Bounds on the magnetization of the extended Hubbard model on a chain with triangles, four-rings and five sites per cell at n = 9/10

Spin-½ electrons move on an infinite one-dimensional lattice with sites A, B, C, D and E in each cell. Each cell's bonds, with the far end's cell offset in brackets, are of three types:
  α: A–B, A–C, A–D, A–E
  β: B–C, D–E
  γ: B–E(1), C–D(1)
Coordination numbers are 4 for A, and 3 for B, C, D and E.

  H = Σ_bonds [−t T_ij + V n_i n_j] + Σ_sites U d_i,

with T_ij = Σ_σ (c†_iσ c_jσ + h.c.), n_i = n_i↑ + n_i↓ and d_i = n_i↑ n_i↓. Here t = 1, V = 1.5 and U = 6. There are n = 9/10 electrons per site, or 9/2 per cell. Let m be twice the total Sᶻ per site, and e(m) the lowest energy per site at that m. How large can m be in a ground state, with and without a field term −b m?

Bounds are rounded outwards (lower ones down, upper ones up), and the lines' intercepts down; a tiny safety margin can shift even round values. Percentages come from the printed numbers, and the percentage of saturation is rounded up.

Lower bounds come from Anderson's argument. In a symmetry-averaged state equivalent terms have equal means, so one cell of H − μ Σ n_i − 2bSᶻ has the same mean as any cluster operator h with the same total coefficient for each type of term. That mean is at least the lowest level of h over all particle numbers. The equivalent sites are B ~ C ~ D ~ E. The coefficients are optimized on the sites A0 B0 C0 D1, and then on A0 B0 C0 D0 E0 A1 D1 E1, there with T_ij and S_i·S_j allowed on further pairs (S_i the spin at i), in 17 s a point. Sites are named by position, so B1 is site B of cell 1. Upper bounds are from matrix-product states of bond dimension up to 56. The gap between the two is given relative to the energy 0.931 that the lowest trial state gains over uncorrelated sites, filled at random so as to minimize just the on-site terms. These have energy 1.944.

At m = 1/10, with sites numbered from 1 as listed, the coefficients on four sites, at μ = 6.67 and b = 0.12, round to
  h = −1.19 T_12 − 2.81 T_13 − 2 T_23 − 2 T_34 + 6 d_1 + 4.84 d_2 + 16.05 d_3 + 3.11 d_4 + 2.03 n_1 n_2 + 3.97 n_1 n_3 + 3 n_2 n_3 + 3 n_3 n_4 − 6.67 n_1 − 6.89 n_2 − 15.95 n_3 − 3.84 n_4 − 0.24 Sᶻ_1 + 0.03 Sᶻ_2 − 0.97 Sᶻ_3 − 0.02 Sᶻ_4.
With 0, 1, 2, … electrons the lowest levels are about 0.00, −17.91, −25.49, −26.798, −26.795, −24.72, −20.35, −10.44, 11.30. The proved minimum gives e ≥ [−26.7979 + 6.67 × 4.5 + 0.12 × 0.5]/5 ≥ 0.655.

At m = 7/10, the coefficients on four sites, at μ = 5.78 and b = 1.61, round to
  h = −1.8 T_12 − 2.2 T_13 − 2 T_23 − 2 T_34 + 6 d_1 + 6.1 d_2 + 15.39 d_3 + 2.51 d_4 + 1.65 n_1 n_2 + 4.35 n_1 n_3 + 3 n_2 n_3 + 3 n_3 n_4 − 5.78 n_1 − 5.76 n_2 − 13.51 n_3 − 3.85 n_4 − 3.22 Sᶻ_1 − 3.81 Sᶻ_2 − 6.7 Sᶻ_3 − 2.37 Sᶻ_4.
The levels are about 0.00, −18.16, −23.32, −24.949, −24.950, −22.49, −17.45, −6.49, 20.20. The proved minimum gives e ≥ [−24.9501 + 5.78 × 4.5 + 1.61 × 3.5]/5 ≥ 1.338. A separate certificate, not shown, has less rounded coefficients, and its own minimum over all particle numbers gives 1.339.

The table's other lower bounds, including all those on 8 sites, come from separate certificates that are not shown. Unless stated otherwise, what follows uses the better lower bound in each row. Full polarization is m = 9/10. Each certificate holds at every m, as a line of slope b below e(m).
m | lower bound, 4 sites | lower bound, 8 sites | upper bound | gap | the better bound's line
0 | 0.650 | 0.975 | 1.013 | 4.1% | 0.975
1/10 | 0.655 | 0.975 | 1.013 | 4.1% | 0.975
3/10 | 0.763 | 0.985 | 1.029 | 4.7% | 0.861 + 0.411m
1/2 | 1.021 | 1.169 | 1.202 | 3.5% | 0.604 + 1.13m
7/10 | 1.339 | 1.407 | 1.430 | 2.5% | 0.52 + 1.266m
9/10 | 1.661 | 1.661 | 1.670 | 0.97% | –
At full polarization any large enough b will do, so no line is listed.

Without a field, no line may lie above a trial energy at the ground state's m. Here the state with m = 0 reaches 1.013, so m ≤ (1.013 − 0.604)/1.13 ≤ 0.37. That is 42% of saturation at most. By convexity and spin reversal e(0) is the minimum, so full polarization costs at least 1.661 − 1.013 = 0.648 and at most 1.670 − 0.975 = 0.695 per site. To beat the state with m = 7/10, saturation needs b ≥ (1.661 − 1.430)/0.2 ≥ 1.155.

In a field, m minimizes e − bm. A line a + sm and a trial value Φ of e − bm then require a + (s − b)m ≤ Φ.
  At b = 0.3 the state with m = 3/10 reaches 0.939, so m ≥ (0.939 − 0.975)/(0 − 0.3) ≥ 0.12 and m ≤ (0.939 − 0.604)/(1.13 − 0.3) ≤ 0.41.
  At b = 0.5 the state with m = 3/10 reaches 0.879, so m ≥ (0.879 − 0.975)/(0 − 0.5) ≥ 0.19 and m ≤ (0.879 − 0.604)/(1.13 − 0.5) ≤ 0.44.
  At b = 0.8 the state with m = 3/10 reaches 0.789, so m ≥ (0.789 − 0.975)/(0 − 0.8) ≥ 0.23 and m ≤ (0.789 − 0.604)/(1.13 − 0.8) ≤ 0.57.
  At b = 1 the state with m = 1/2 reaches 0.702, so m ≥ (0.702 − 0.975)/(0 − 1) ≥ 0.27 and m ≤ (0.702 − 0.520)/(1.266 − 1) ≤ 0.69.

Convexity also brackets the field that holds a given m between chords (lower limits under 0.01 are left out):
  m = 1/10: b ≤ (1.029 − 0.975)/0.2 ≤ 0.27
  m = 3/10: b ≤ (1.202 − 0.985)/0.2 ≤ 1.09
  m = 1/2: b ≥ (1.169 − 1.029)/0.2 ≥ 0.70 and b ≤ (1.670 − 1.169)/0.4 ≤ 1.26
  m = 7/10: b ≥ (1.407 − 1.202)/0.2 ≥ 1.02 and b ≤ (1.670 − 1.407)/0.2 ≤ 1.32